Weighted clusters for a Kitaev–Heisenberg-type model on the honeycomb lattice, K = (−1, −1, −1, −1), J = 0.2

Spins 1/2 with Pauli matrices σ = (X, Y, Z) sit on the infinite honeycomb lattice. Its 2D cell has six sites (A1, A2, B1, B2, C1, C2), and A2(1,0) is A2 shifted by (1,0) cells. Each cell's nine bonds form four symmetry classes:
class 1, K₁ = −1: x-bond A1–A2(1,0); y-bond A1–A2 (making chains)
class 2, K₂ = −1: x-bonds B1–C1(1,0), B2–C2(−1,0); y-bonds B1–C1, B2–C2 (making chains)
class 3, K₃ = −1: z-bonds A1–B1, A2–B2(0,1) (making dimers)
class 4, K₄ = −1: z-bond C1–C2 (making dimers)
H = Σ K σᵞᵢσᵞⱼ + J Σ σᵢ·σⱼ counts each bond once, with J = 0.2. Here γ is the bond's own axis. Bound the ground-state energy per site, e.

Bounds are rounded outwards (lower ones down, upper ones up). Unless stated otherwise, gaps and percentages come from the printed numbers.

Let k₁, k₂, k₃, k₄ be the means of ⟨σᵞσᵞ⟩ over each class and c₁, c₂, c₃, c₄ those of ⟨σ·σ⟩ over each class. Then e = −(1/3)k₁ − (2/3)k₂ − (1/3)k₃ − (1/6)k₄ + (1/15)c₁ + (2/15)c₂ + (1/15)c₃ + (1/30)c₄. A symmetry that permutes the bonds' axes permutes X, Y and Z with them, by a rotation that includes time reversal if the permutation is odd. One bond is diagonal in Bell states, with levels 0.4, 1.2, −0.8, −0.8. Term by term, e ≥ −(3/2) × 0.8 = −1.2000.

Any state bounds e from above. These repeat a unit along the given cell vectors, perhaps with commuting or disjoint gates on top, so that interval arithmetic can evaluate them on the infinite lattice.
optimized unit | repeated by | e ≤
twelve unentangled spins | (1,0) (1,−2) | −0.6 + 10⁻⁶
twelve spins with 18 commuting gates exp(−iθSᶻSᶻ), one a bond, in local axes | (1,0) (1,−2) | −0.6853
one 14-site and one 10-site cluster | (4,0) (1,−1) | −0.6712
one 15-site and one 9-site cluster joined by six 4-site gates | (2,0) (0,2) | −0.6900

For Anderson's cluster bound, spread one cell's total couplings, −2 for k₁, −4 for k₂, −2 for k₃, −1 for k₄, 0.4 for c₁, 0.8 for c₂, 0.4 for c₃ and 0.2 for c₄, over the matching terms in a cluster, to make an operator W. Averaged over its symmetry copies, ⟨W⟩ = 6e in the ground state, so e ≥ λ/6 for its lowest eigenvalue λ. The weights can be tuned, and other terms added with weights that cancel over equivalent places, since neither changes that average. These are four of 28 clusters tried with tuned weights, each the best trade-off of bound and simplicity in its size range, except IV, picked as a weaker contrast:
I, A1 with two of its three neighbours and four further sites: A1, A2, A2(1,0), B2(0,1), B2(1,1), C2(0,1), C1(0,1)
II, a class-2 bond with its four neighbours and three further sites: B1, C1(1,0), C2(1,0), A1, B1(1,0), C1, A1(1,0), A2(1,0), A2
III, a class-2 bond with its four neighbours and five further sites: B1, C1(1,0), C2(1,0), A1, B1(1,0), C1, A1(1,0), A2(1,0), C2, A2, B1(−1,0)
IV, a hexagon with three of its six neighbours and two further sites: A1, A2, A1(−1,0), B1(−1,0), C1, B1, B2(0,1), C1(1,0), C1(−1,0), C2(1,0), C2(−1,0)

The table has certified lower bounds on e, with the number of free weights in brackets. The gap is from a row's best bound to the best trial state's energy, relative to that energy's magnitude, 0.6900.
cluster | sites | bonds by class | equal weights | tuned weights | added pair terms | added four-site terms | gap | seconds
I | 7 | 2+2+2+1 | −0.7847 | none free | −0.7742 (1) | none free | 12% | <0.1
II | 9 | 3+3+2+1 | −0.7950 | −0.7364 (10) | −0.7227 (57) | not run | 4.7% | 2
III | 11 | 3+4+2+2 | −0.7615 | −0.7278 (14) | −0.7132 (105) | not run | 3.4% | 27
IV | 11 | 2+4+3+2 | −0.7645 | −0.7628 (4) | −0.7463 (18) | not run | 8.2% | 4
On III, tuned weights close 47% of the gap from −0.7615 and added pair terms 20%. The 9 sites of II beat the 11 of IV by 0.0236.

Number the sites of II from 1 to 9. Each row's terms share its weight evenly.
for | terms | equal weight | mean in a ground state of that W | tuned weight
k₁ | 4–8 | −2/3 | 0.340 | −0.91
k₁ | 4–9 | −2/3 | 0.884 | −0.77
k₁ | 7–8 | −2/3 | 0.771 | −0.32
k₂ | 1–2 | −4/3 | 0.289 | −1.78
k₂ | 1–6 | −4/3 | 0.908 | −1.05
k₂ | 2–5 | −4/3 | 0.708 | −1.17
k₃ | 1–4 | −1 | 0.285 | −1.84
k₃ | 5–7 | −1 | 0.522 | −0.16
k₄ | 2–3 | −1 | 0.560 | −1
c₁ | 4–8 | 2/15 | −0.259 | 0.14
c₁ | 4–9 | 2/15 | 0.852 | 0.17
c₁ | 7–8 | 2/15 | 0.696 | 0.09
c₂ | 1–2 | 4/15 | −0.255 | 0.24
c₂ | 1–6 | 4/15 | 0.885 | 0.32
c₂ | 2–5 | 4/15 | 0.533 | 0.24
c₃ | 1–4 | 0.2 | −0.327 | 0.39
c₃ | 5–7 | 0.2 | 0.051 | 0.01
c₄ | 2–3 | 0.2 | 0.206 | 0.2
Equal weights let k₂ be 0.289 on 1–2 but 0.908 on the equivalent 1–6. Tuning gives these two terms the weights −1.8 and −1.1, and both means become 0.542 in a mixture of the tuned W's lowest states. With these rounded weights, interval Cholesky factorization proves W ≥ −4.4184, so e ≥ −0.7364.

That optimum still tells apart operators that the lattice makes equivalent. Added terms equalize the sets (a), (b) and (c) in turn, each the best of up to four tried, using seven of the 47 further free weights.
set | added terms | mean just before its turn | weight
(a) | X₂X₈ | −0.301 | −0.011
(a) | Y₂Y₈ | −0.243 | 0.103
(a) | X₆X₉ | −0.062 | −0.019
(a) | Y₆Y₉ | −0.709 | −0.073
(b) | X₄X₇ | −0.204 | 0.042
(b) | Y₄Y₇ | −0.392 | 0.029
(b) | X₈X₉ | −0.324 | 0.006
(b) | Y₈Y₉ | −0.550 | −0.077
(c) | X₁X₅ | −0.113 | 0.08
(c) | Y₁Y₅ | −0.429 | −0.08
The 18 earlier weights are now −1.024, −0.724, −0.252, −1.931, −1.011, −1.058, −1.871, −0.129, −1, 0.245, 0.094, 0.061, 0.368, 0.237, 0.195, 0.429, −0.029, 0.2. With this rounding, W ≥ −4.3745, so e ≥ −0.7291, a gain of 0.0073. With unrounded weights, the three steps bring 39.6%, 25.5% and 34.9% of the gain. The table's −0.7227 comes from a separate certificate, with all 57 free weights tuned to seven decimals.

The best lower bound is the table's entry for III with added pair terms, whose certificate isn't printed. So −0.7132 ≤ e ≤ −0.6900, which is 0.0900 to 0.1132 below the unentangled state's −0.6. Diagonalizing 12 sites with periods (2,0) (1,−1) gives an uncertified −0.7012.
uncertified mean | optimum of cluster III | best trial state | difference × coefficient in e
k₁ | 0.5316 | 0.2950 | 0.0789
k₂ | 0.5068 | 0.2951 | 0.1411
k₃ | 0.5021 | 0.8235 | −0.1071
k₄ | 0.5163 | 0.8238 | −0.0513
c₁ | 0.2218 | −0.3148 | −0.0358
c₂ | 0.1673 | −0.3146 | −0.0643
c₃ | 0.1722 | 0.7977 | 0.0417
c₄ | 0.2009 | 0.7965 | 0.0199
The last column adds up to 0.0231, which differs from cluster III's gap of 0.0232 owing to rounding.

Retuning cluster III, without added terms, at other values of J gives these bounds, beside some of its uncertified means:
J | e ≥ | c₁ | c₂ | c₃ | c₄
−0.4 | −1.2990 | 0.85 | 0.88 | 0.89 | 0.82
−0.2 | −1.0471 | 0.79 | 0.81 | 0.82 | 0.76
0 | −0.8233 | 0.56 | 0.55 | 0.53 | 0.51
0.4 | −0.7151 | −0.08 | −0.13 | −0.21 | −0.09
0.6 | −0.8177 | −0.20 | −0.19 | −1.41 | −1.33
1 | −1.5857 | −1.61 | −1.55 | −1.43 | −1.26
Used as a trial state at another J, the original ground state has energy e + ((1/3)c₁ + (2/3)c₂ + (1/3)c₃ + (1/6)c₄)(J − 0.2), which can't be below that row's bound. Since e ≤ −0.6900, J = 0.4 gives (1/3)c₁ + (2/3)c₂ + (1/3)c₃ + (1/6)c₄ ≥ (−0.7151 + 0.6900)/0.2 ≥ −0.126 and J = 0 gives (1/3)c₁ + (2/3)c₂ + (1/3)c₃ + (1/6)c₄ ≤ (−0.8233 + 0.6900)/(−0.2) ≤ 0.667.